7 repelling beads joined by 7 springs

Classical beads a to g move in three dimensions. Each of the springs ab, bc, cd, cf, de, ef, eg has the energy r²/2, and each of the 21 pairs of beads adds 1/r², r being their distance. Springs can cross. Enclose the lowest energy E₀.

Bounds are rounded outwards (lower ones down, upper ones up), the best c down, and energies in other dimensions up. Gaps come from the printed bounds.

For any w > 0, 1/r² ≥ m(w) − wr²/2 with m = √(2w), and equality at w = 2/r⁴. Giving each pair a weight w leaves Σ m(w) plus a quadratic form in the positions, with the matrix Ω = L − L(w), where L is the springs' graph Laplacian and L(w) that of the weights. So Ω ⪰ 0 proves E₀ ≥ Σ m(w).

Equal weights. The degrees are 1, 2, 3, 2, 3, 2, 1, and det(λ − L) = λ(λ − 1)(λ − 2)(λ⁴ − 11λ³ + 40λ² − 52λ + 14). Its lowest nonzero root, 0.3588, must cover the eigenvalue 7w of L(w), so w = 0.05125 (rounded down) and E₀ ≥ 6.72.

Paths. There are 7, 7, 4, 2, 1 pairs at graph distances D = 1, 2, 3, 4, 5. Try w = c/D⁴. By Cauchy–Schwarz a pair's r² is at most D times the sum of r² along a shortest path, so it loads each spring there by c/D³, shared equally among such paths. The loads, divided by c, are
bc: 1 + 3/8 + 3/27 + 2/64 + 1/125 = 1.5254
cd cf: 1 + 2/8 + 2/27 + 1/64 + (1/2)/125 = 1.3437
eg: 1 + 2/8 + 1/27 + 1/64 + 1/125 = 1.3107
de ef: 1 + 2/8 + 1/27 + 1/64 + (1/2)/125 = 1.3067
ab: 1 + 1/8 + 2/27 + 1/64 + 1/125 = 1.2227
Loads up to 1 keep Ω ⪰ 0, so c ≈ 0.6556. The unrounded c gives m ≈ 1.1451, 0.2863, 0.1272, 0.0716, 0.0458 and E₀ ≥ 10.71. Testing Ω directly allows c = 0.7384, for 11.37.

Free weights. E is convex in the Gram matrix of the beads, so its minimum in 6 dimensions is easy to find, and its unrounded distances give the best w, here rounded down.
pairs | D | r | w | m
ab | 1 | 1.248 | 0.823 | 1.28297
bc | 1 | 1.347 | 0.607 | 1.10182
cd cf | 1 | 1.319 | 0.659 | 1.14804
de ef | 1 | 1.308 | 0.682 | 1.16790
eg | 1 | 1.285 | 0.734 | 1.21161
ac | 2 | 2.595 | 0.0441 | 0.29698
bd bf | 2 | 2.516 | 0.0499 | 0.31591
ce | 2 | 2.046 | 0.114 | 0.47749
df | 2 | 1.649 | 0.27 | 0.73485
dg fg | 2 | 2.444 | 0.056 | 0.33466
ad af | 3 | 3.718 | 0.0104 | 0.14422
be | 3 | 3.393 | 0.015 | 0.17321
cg | 3 | 3.331 | 0.0162 | 0.18000
ae | 4 | 4.642 | 0.0043 | 0.09274
bg | 4 | 4.678 | 0.00417 | 0.09132
ag | 5 | 5.926 | 0.00162 | 0.05692
Ω has the diagonal 0.106, 0.451, 0.901, 0.273, 0.769, 0.273, 0.132, and exact elimination finds only the positive pivots 0.106, 0.156, 0.228, 0.05, 0.02, 0.001. So E₀ ≥ 11.9213. Weights of 14 digits (<0.01 s) give 11.928443, and with the best of 150 descents in 3D,
11.928443 ≤ E₀ ≤ 11.928444.

Relative to the upper bound, the gap is 44% with equal weights, 10% with paths, 4.7% with the best c and under 0.0001% with free weights. The relaxed optimum spans 2 dimensions (numerically), with Σx² = 24.2, 1.36 along its principal axes. In a ground state the form ½ Σ Ω_ij x_i·x_j of the 14-digit weights can't exceed their gap, 1×10⁻⁶. Past its lowest 3, the eigenvalues of that Ω exceed 0.073, so the squared distances from a plane sum to at most 3×10⁻⁵. In 1D the best found is 13.865.